Band bottom of a hexagonal array of antidots with space group P6₃/mmc

A particle in the infinite continuum has H = −∇²/(4π²) + V. The cell is spanned by two unit vectors 120° apart and a perpendicular one of length 0.8. With centres in fractional coordinates, V = 5 in balls of radius 0.23 centred at (1/3, 2/3, 3/4) and (2/3, 1/3, 1/4); and V = 0 elsewhere. Bound its least energy E₀.

Bounds are rounded outwards (lower ones down, upper ones up), and each term in a sum's upper bound is rounded up. Percentage widths come from the printed numbers.

The balls fill f = 2×(4π/3)×0.23³/(0.8×√3/2) ≈ 0.14712 of the cell. So ⟨V⟩ ≈ 0.7356, its variance is σ² ≈ 3.137, and 0 ≤ E₀ ≤ 0.736. Wave vectors are listed in the reciprocal basis, so exp(2πi G·r) is periodic for integers G = (h, j, l), and |G|² = (4/3)[h² + hj + j² + 1.171875l²]. The ground state is periodic, and every wave but the constant has kinetic energy t = |G|² ≥ 4/3. Temple's bound is ⟨V⟩ − σ²/(4/3 − ⟨V⟩) ≥ −4.52, no better than min V. Capping all those t at 4/3 lowers H to 4/3 + V minus 4/3 times the projector on the constant. So E is a lower bound if 4/3 + V − E is positive, with harmonic mean at least 4/3. At E = 0.158 that mean is 1/(0.14712/(4/3 + 4.842) + 0.85288/(4/3 − 0.158)) ≈ 1.3343.

The Fourier coefficients are V(G) = V f F S, where F = 3(sin x − x cos x)/x³ at x = 2π|G| × radius, and S is the mean of exp(−2πi G·r) over the centres. Let w sum |V(G)|² over a set of equivalent G, so that by Parseval the w total σ². Among the first shells, it vanishes for (0, 0, 1) and (1, 1, 1). Off the constant, H ≥ t, so by the Schur complement any E below 4/3 with Σ w/(t − E) ≤ ⟨V⟩ − E is a lower bound. Try E = −0.208, with F and w calculated from unrounded values:

G | count | t | x | F | S | w | w/(t + 0.208) ≤
(1, 0, 0) | 6 | 4/3 | 1.67 | 0.748 | −0.5 | 0.4540 | 0.2946
(1, 0, 1) | 12 | 139/48 | 2.46 | 0.512 | 0.866 | 1.2776 | 0.4117
(1, 1, 0) | 6 | 4 | 2.89 | 0.379 | 1 | 0.4657 | 0.1107
(2, 0, 0) | 6 | 16/3 | 3.34 | 0.248 | −0.5 | 0.0501 | 0.0091
(0, 0, 2) | 2 | 6.25 | 3.61 | 0.176 | −1 | 0.0335 | 0.0052
(2, 0, 1) | 12 | 331/48 | 3.79 | 0.132 | −0.866 | 0.0849 | 0.0120

The remaining 0.771, or 25% of σ², has t ≥ 91/12 and adds at most 0.0990. The total, 0.9423, is under ⟨V⟩ − E ≥ 0.9436, so E₀ ≥ −0.208, which is worse than 0.158, and even than min V.

Now keep all waves below t = Λ, and write [g] for a function's matrix in them. Schur's bound subtracts ([V²] − [V]²)/(Λ − E) from [V]. Capping the kinetic energy at Λ replaces [V] by [1/(Λ + V − E)]⁻¹ − Λ + E, since a positive g is at least [1/g]⁻¹. Either way, E is a lower bound if t plus that matrix has no eigenvalue below E.

waves | Λ | Ritz (upper) | Schur | capped | width/(⟨V⟩ − E₀) | time
1 | 4/3 | 0.74 | −0.77 | 0.15 | 138% | 2 ms
21 | 4 | 0.336 | 0.207 | 0.268 | 16% | 3 ms
47 | 6.90 | 0.320 | 0.264 | 0.284 | 8.4% | 5 ms
149 | 14.1 | 0.316 | 0.295 | 0.298 | 4.2% | 22 ms
393 | 26.9 | 0.3108 | 0.3039 | 0.3047 | 1.4% | 0.2 s
977 | 148/3 | 0.3095 | 0.3068 | 0.3070 | 0.59% | 1.9 s

So 0.3070 ≤ E₀ ≤ 0.3095. The table's percentages take ⟨V⟩ − E₀ as 0.4261. From 149 waves on, the width falls about as Λ^−1.6. The Ritz state has kinetic energy 0.18, and 2.6% of its weight in the balls, which fill 15%.

Second-order perturbation theory has Σw/t ≈ 0.3405 + 0.4412 + 0.1164 + 0.0094 + 0.0054 + 0.0123, plus at most 0.1017. Its energy, in [−0.292, −0.189], is provably too low.

At other strengths:

V scaled by | ⟨V⟩ | capped, one wave | E₀ from 393 waves
−1 | −0.736 | −3.918 | [−2.481, −2.452]
0.25 | 0.184 | 0.098 | [0.1371, 0.1380]
1 | 0.736 | 0.158 | [0.3047, 0.3108]
4 | 2.942 | 0.185 | [0.443, 0.473]